Choosing moments to bound the energy of a C₂₄H₁₆ hydrocarbon with five hexagons in the Hubbard model

The molecule is C₂₄H₁₆, with the SMILES C=C(c1ccccc1)c1cc2ccc3cccc4ccc(c1)c2c34. Its 24 carbons, numbered in that order, have one π orbital each, and the 28 bonds are 1–2–…–8, 9–10–…–22, 23–24, 2–9, 3–8, 9–22, 11–23, 14–24, 18–24 and 21–23. The Hamiltonian is H = −t Σ hᵢⱼ + U Σ nᵢ↑nᵢ↓, where hᵢⱼ = Σσ (c†ᵢσ cⱼσ + h.c.) hops along a bond. Here t = 1 and U = 6, so energies are in units of t.

E₀ is the lowest energy of this finite lattice model with 24 π electrons. Which of 10 families of constraints raise a lower bound on it most cheaply?

Bounds are rounded outwards (lower ones down, upper ones up), and in the table of candidates, shares between 1.5% and 2% are rounded down. Unless stated otherwise, gaps and percentages come from the printed numbers.

The Hückel levels are ±2.552, ±2.261, ±2, ±1.802, ±1.650, ±1.247, ±1.221, ±1 (twice), ±0.921, ±0.560 and ±0.445, so 24 free electrons close a shell below a gap of 0.890, at a total of −33.32. With the interaction, the best determinant found, which breaks spin symmetry with |n↑ − n↓| up to 0.95, gives E₀ ≤ −8.977, and a matrix-product state of bond dimension 200 gives E₀ ≤ −11.386. Their difference, 2.409, serves as the correlation energy.

A ground state makes the matrix ⟨A†B⟩ positive semidefinite for A, B in any list of operators, and has ⟨A†(Σnᵢ − 24)⟩ = 0, so the least ⟨H⟩ under these conditions is a lower bound. The first list has 1, cᵢσ, nᵢ, nᵢ↑nᵢ↓, cᵢ↑cᵢ↓, the spins Sᵢ and their adjoints. Averaging over spin rotations, particle–hole conjugation and the four permutations of the atoms that preserve H leaves 666 unknown moments, and the bound is −33.319, which up to rounding is no better than dropping the interaction. No state has the optimal moments found. They make atom 2 empty, single and double with probabilities p₀ = 0.000, p₁ = 1.000 and p₂ = 0.000, for which Cauchy–Schwarz limits √(⟨h₁₂⟩² + ⟨h₂₃⟩² + ⟨h₂₉⟩²) to √(8p₁)(√p₀ + √p₂) = 0.00, yet they have √(1.686² + 0.752² + 0.749²) = 1.99.

At atom 2 the equations of motion are
  [c₂↑, H] = −c₁↑ − c₃↑ − c₉↑ + 6n₂↓c₂↑,
  [n₂↓c₂↑, H] = 6n₂↓c₂↑ − (n₂↓c₁↑ − S⁻₂c₁↓ + c†₁↓c₂↑c₂↓) − (n₂↓c₃↑ − S⁻₂c₃↓ + c†₃↓c₂↑c₂↓) − (n₂↓c₉↑ − S⁻₂c₉↓ + c†₉↓c₂↑c₂↓).
They suggest some of these 10 candidates, each taken together with adjoints, spin-rotated images and i ↔ j:
- Hubbard operators: nᵢ↓cᵢ↑ on the 24 atoms
- spin-flip hops: c†ᵢ↑cⱼ↓ on the 28 bonds
- triplet pairs: cᵢ↑cⱼ↑ on the 28 bonds
- spin-dressed electrons: Sᶻᵢcⱼ↑ + S⁻ᵢcⱼ↓ on the 28 bonds
- pair-dressed holes: c†ⱼ↓cᵢ↑cᵢ↓ on the 28 bonds
- spin twists: Sᵢ×Sⱼ on the 28 bonds
- distant spin dressings: Sᶻᵢcₖ↑ + S⁻ᵢcₖ↓ on the 41 pairs i, k two bonds apart
- distant pairs: cᵢσ cₖσ′ on the 41 pairs i, k two bonds apart
- two-site density matrices: ρ ⪰ 0 on the 28 bonds
- stationarity conditions: ⟨[H, A†B]⟩ = 0, true of any eigenstate, for A and B of the form cᵢ↑ or nᵢ↓cᵢ↑

Each round tries every candidate left. The table gives the share of the remaining gap that it closes, and in brackets the moments that it adds. Of those that close at least 2% and a third of the round's largest share, the best per added moment is kept. A row ends when its family is kept, and too large means over 3500 moments. Nothing tried in round 6 reaches 2%, so we stop there. Figures for sets whose bounds aren't printed use unrounded values.

candidate | round 1 | round 2 | round 3 | round 4 | round 5 | round 6
Hubbard operators | 87% (206) | 79% (190)
spin-flip hops | 1% (342) | 24% (342) | 0% (342) | 12% (342) | 4% (628)
triplet pairs | 0% (171) | 0% (171) | 0% (171) | 0% (171) | 0% (171) | <0.1% (146)
spin-dressed electrons | 0% (611) | 37% (595) | 49% (879)
pair-dressed holes | 51% (576) | 23% (576) | 6% (860) | 1.6% (1476) | 1.7% (1476) | too large
spin twists | 0% (171) | 24% (171) | 0% (171) | 23% (171)
distant spin dressings | 0% (1077) | 19% (1077) | 18% (1483) | too large | too large | too large
distant pairs | 0% (1214) | 9% (1214) | 0% (1170) | 20% (1170) | 0.1% (1170) | too large
two-site density matrices | 37% (16)
stationarity conditions | 0% (272) | 0% (272) | 0.1% (203) | 0.3% (203) | 1% (203) | 1.8% (178)

round | added | moments | largest block | seconds for the kept set | E₀ ≥ | gap/correlation energy
1 | two-site density matrices | 682 | 17 | 0.3 | −25.259 | 576%
2 | Hubbard operators | 872 | 32 | 0.4 | −14.329 | 122%
3 | spin-dressed electrons | 1751 | 64 | 1.9 | −12.880 | 62%
4 | spin twists | 1922 | 64 | 2.1 | −12.540 | 48%
5 | spin-flip hops | 2550 | 64 | 4.4 | −12.498 | 46%

The spin-dressed electrons work together with the two-site density matrices: they raise the bound by under 0.001 in round 1, but by 5.106 in round 2. Once the Hubbard operators are in, the gain from spin twists falls from 3.387 to under 0.001. Leaving one family out of the final set multiplies its gap by 1.02 (two-site density matrices), 7.4 (Hubbard operators), 2.6 (spin-dressed electrons), 1.18 (spin twists) and 1.04 (spin-flip hops).

Here are some uncertified moments of the optima found, beside the symmetry-averaged trial state's. Some spin correlations are left out.

moment | round 1 | round 2 | round 5 | trial state
⟨n₁↑n₁↓⟩ | 0.042 | 0.032 | 0.039 | 0.041
⟨n₂↑n₂↓⟩ | 0.042 | 0.075 | 0.079 | 0.073
⟨n₃↑n₃↓⟩ | 0.045 | 0.076 | 0.080 | 0.077
⟨n₄↑n₄↓⟩ | 0.060 | 0.058 | 0.064 | 0.064
⟨n₅↑n₅↓⟩ | 0.060 | 0.062 | 0.065 | 0.064
⟨n₆↑n₆↓⟩ | 0.060 | 0.061 | 0.065 | 0.063
⟨n₉↑n₉↓⟩ | 0.042 | 0.076 | 0.080 | 0.077
⟨h₁₂⟩ | 1.112 | 0.931 | 0.942 | 0.996
⟨h₂₃⟩ | 1.109 | 0.735 | 0.627 | 0.506
⟨h₂₉⟩ | 1.112 | 0.733 | 0.633 | 0.508
⟨h₃₄⟩ | 1.134 | 0.836 | 0.814 | 0.789
⟨h₄₅⟩ | 1.302 | 0.913 | 0.880 | 0.831
⟨h₅₆⟩ | 1.302 | 0.900 | 0.857 | 0.818
⟨h₉,₁₀⟩ | 1.112 | 0.841 | 0.815 | 0.789
⟨S₁·S₂⟩ | – | – | −0.504 | −0.559
⟨S₂·S₃⟩ | – | – | −0.202 | −0.149
⟨S₂·S₉⟩ | – | – | −0.204 | −0.150
⟨S₃·S₄⟩ | – | – | −0.340 | −0.351
⟨S₄·S₅⟩ | – | – | −0.400 | −0.393
⟨S₅·S₆⟩ | – | – | −0.382 | −0.384

With the multipliers checked in interval arithmetic, the families kept give −12.498 ≤ E₀ ≤ −11.386. For other values of U, here is the bracket with the first list and Hubbard operators, and the share of it that one more family closes. Families that would need 1800 moments or more in the original model are left out.

U | 1 | 2 | 4 | 8 | 16
E₀ ≤ | −27.623 | −22.820 | −15.658 | −8.810 | −4.569
E₀ ≥ | −28.002 | −23.879 | −18.090 | −11.749 | −6.625
spin-flip hops | 0% | 0% | 0% | 0% | 0%
triplet pairs | 0% | 0% | 0% | 0% | 0%
spin-dressed electrons | 39% | 50% | 49% | 50% | 54%
pair-dressed holes | 7% | 7% | 6% | 4% | 2%
spin twists | 0% | 0% | 0% | 0% | 0%
two-site density matrices | 0% | 0% | 0% | 0% | 0%
stationarity conditions | 0% | 0% | 0% | 0% | 0%